Three spinless fermions in a harmonic trap with a barrier, in one dimension

Three spinless fermions (ħ = m = 1) move in the continuum on the whole line, in the potential v(x) = 0.5x² + 5 exp(−(x − 1)²). They have the softened dipolar repulsion w(r) = 2/(r² + 0.5625)^(3/2). E is the lowest level, and E′ the second level.

Bounds, including those on orbital energies and Onsager's cost, are rounded outwards (lower ones down, upper ones up). Gaps come from the printed numbers.

Cutting the line at ±6 with Neumann conditions can only lower E, and v ≥ 18.000 outside. With one, two or three particles out there, their repulsion dropped and the rest bounded as below, the energy is at least 5.194 + 18.000 = 23.194, 1.380 + 2 × 18.000 = 37.380 or 3 × 18.000 = 54.000. So a lower bound for |x| < 6 holds on the whole line, up to 23.194.

Inside the cuts, orbitals 1 to 5 have energies of at least 1.380, 2.996, 4.440, 4.645, 5.821. Dropping w gives E ≥ 1.380 + 2.996 + 4.440 = 8.816.

Onsager: w is positive definite, so the three particles with countercharges 0.6, 0.8 and 0.5 at −2, −0.5 and 2.25 have energy ≥ 0, self-terms included. In place of their repulsion, v gains 0.6w(|x + 2|) + 0.8w(|x + 0.5|) + 0.5w(|x − 2.25|), at a cost of ½(3 + 0.6² + 0.8² + 0.5²)w(0) + 0.48w(1.5) + 0.4w(2.75) + 0.3w(4.25) ≤ 10.320. The new levels inside the cuts give E ≥ 4.343 + 5.471 + 6.090 − 10.320 = 5.584, worse than dropping w.

A preliminary trial state gives E ≤ 9.95. Bazley's inequality w ≥ P[P(w + c)⁻¹P]⁻¹P − c holds for any projection P and shift c > 0. If P keeps the orbital products with energy under the cutoff 9.95 + 3c, all others stay at or above 9.95, and a finite matrix gives the bound. Projected singly, the pairs in the orbitals (1,2,3), even or odd under exchange, would trade means for harmonic means:
pair | number | ⟨w⟩ | 1/⟨1/(w + 0.15)⟩ − 0.15
(1,2) odd | 1 | 1.740 − 0.770 ≈ 0.970 | 0.540
(1,3) odd | 1 | 0.907 − 0.260 ≈ 0.647 | 0.253
(2,3) odd | 1 | 1.009 − 0.460 ≈ 0.549 | 0.168
First order is about 8.816 + 0.970 + 0.647 + 0.549 ≈ 10.982. The cutoff 10.4 keeps three states and gives 9.626. The best trial state's main configurations in the first eight orbitals have these uncertified weights.
orbitals | energy | in that matrix's lowest state | in the best trial state
(1,2,4) | 1.380 + 2.996 + 4.645 = 9.021 | 0.5583 | 0.5780
(1,2,3) | 1.380 + 2.996 + 4.440 = 8.816 | 0.4373 | 0.3673
(2,3,4) | 2.996 + 4.440 + 4.645 = 12.081 | left out | 0.0190
(1,3,4) | 1.380 + 4.440 + 4.645 = 10.465 | left out | 0.0172
(1,2,5) | 1.380 + 2.996 + 5.821 = 10.197 | 0.0044 | 0.0070
(1,4,5) | 1.380 + 4.645 + 5.821 = 11.846 | left out | 0.0033
(1,3,5) | 1.380 + 4.440 + 5.821 = 11.641 | left out | 0.0029
all others | – | under 0.0005 | 0.0053

Rayleigh–Ritz with walls at ±6 gives upper bounds, and gaps are relative to w's effect, 1.13.
c | cutoff | Neumann states | lower | upper | gap | time
0.15 | 10.4 | 3 | 9.62 | 10.10 | 42% | 30 ms
0.7 | 12.05 | 8 | 9.82 | 10.05 | 20% | 30 ms
1.5 | 14.45 | 22 | 9.907 | 9.969 | 5.5% | 30 ms
3 | 18.95 | 78 | 9.938 | 9.950 | 1.1% | 40 ms
5 | 24.95 | 240 | 9.9442 | 9.9468 | 0.23% | 70 ms
10 | 39.95 | 1183 | 9.94583 | 9.94599 | 0.014% | 1.0 s
At the fixed cutoff 24.95, c = 0.25 gives 9.9353, c = 2.5 gives 9.9427, c = 5 gives 9.9442 and c = 5.5 gives only the omitted states' 24.95 − 3 × 5.5 = 8.45. Altogether 9.94583 ≤ E ≤ 9.94599.

The same method encloses the other states.
state | bound without w (inside the cuts) | main orbitals and weight | lower | upper | minus E
second level | 9.021 | (1,2,3), 49% | 11.09450 | 11.09496 | [1.14851, 1.14913]
third level | 10.197 | (1,3,4), 87% | 11.46396 | 11.46415 | [1.51797, 1.51832]

Other repulsions give:
w | E | E′ − E
0.2/(r² + 0.5625)^(3/2) | [9.00353, 9.00360] | [0.20371, 0.20388]
0.5/(r² + 0.5625)^(3/2) | [9.20554, 9.20575] | [0.33595, 0.33666]
1/(r² + 0.5625)^(3/2) | [9.47824, 9.47872] | [0.62458, 0.62646]
3/(r² + 0.5625)^(3/2) | [10.34718, 10.34779] | [1.43488, 1.43637]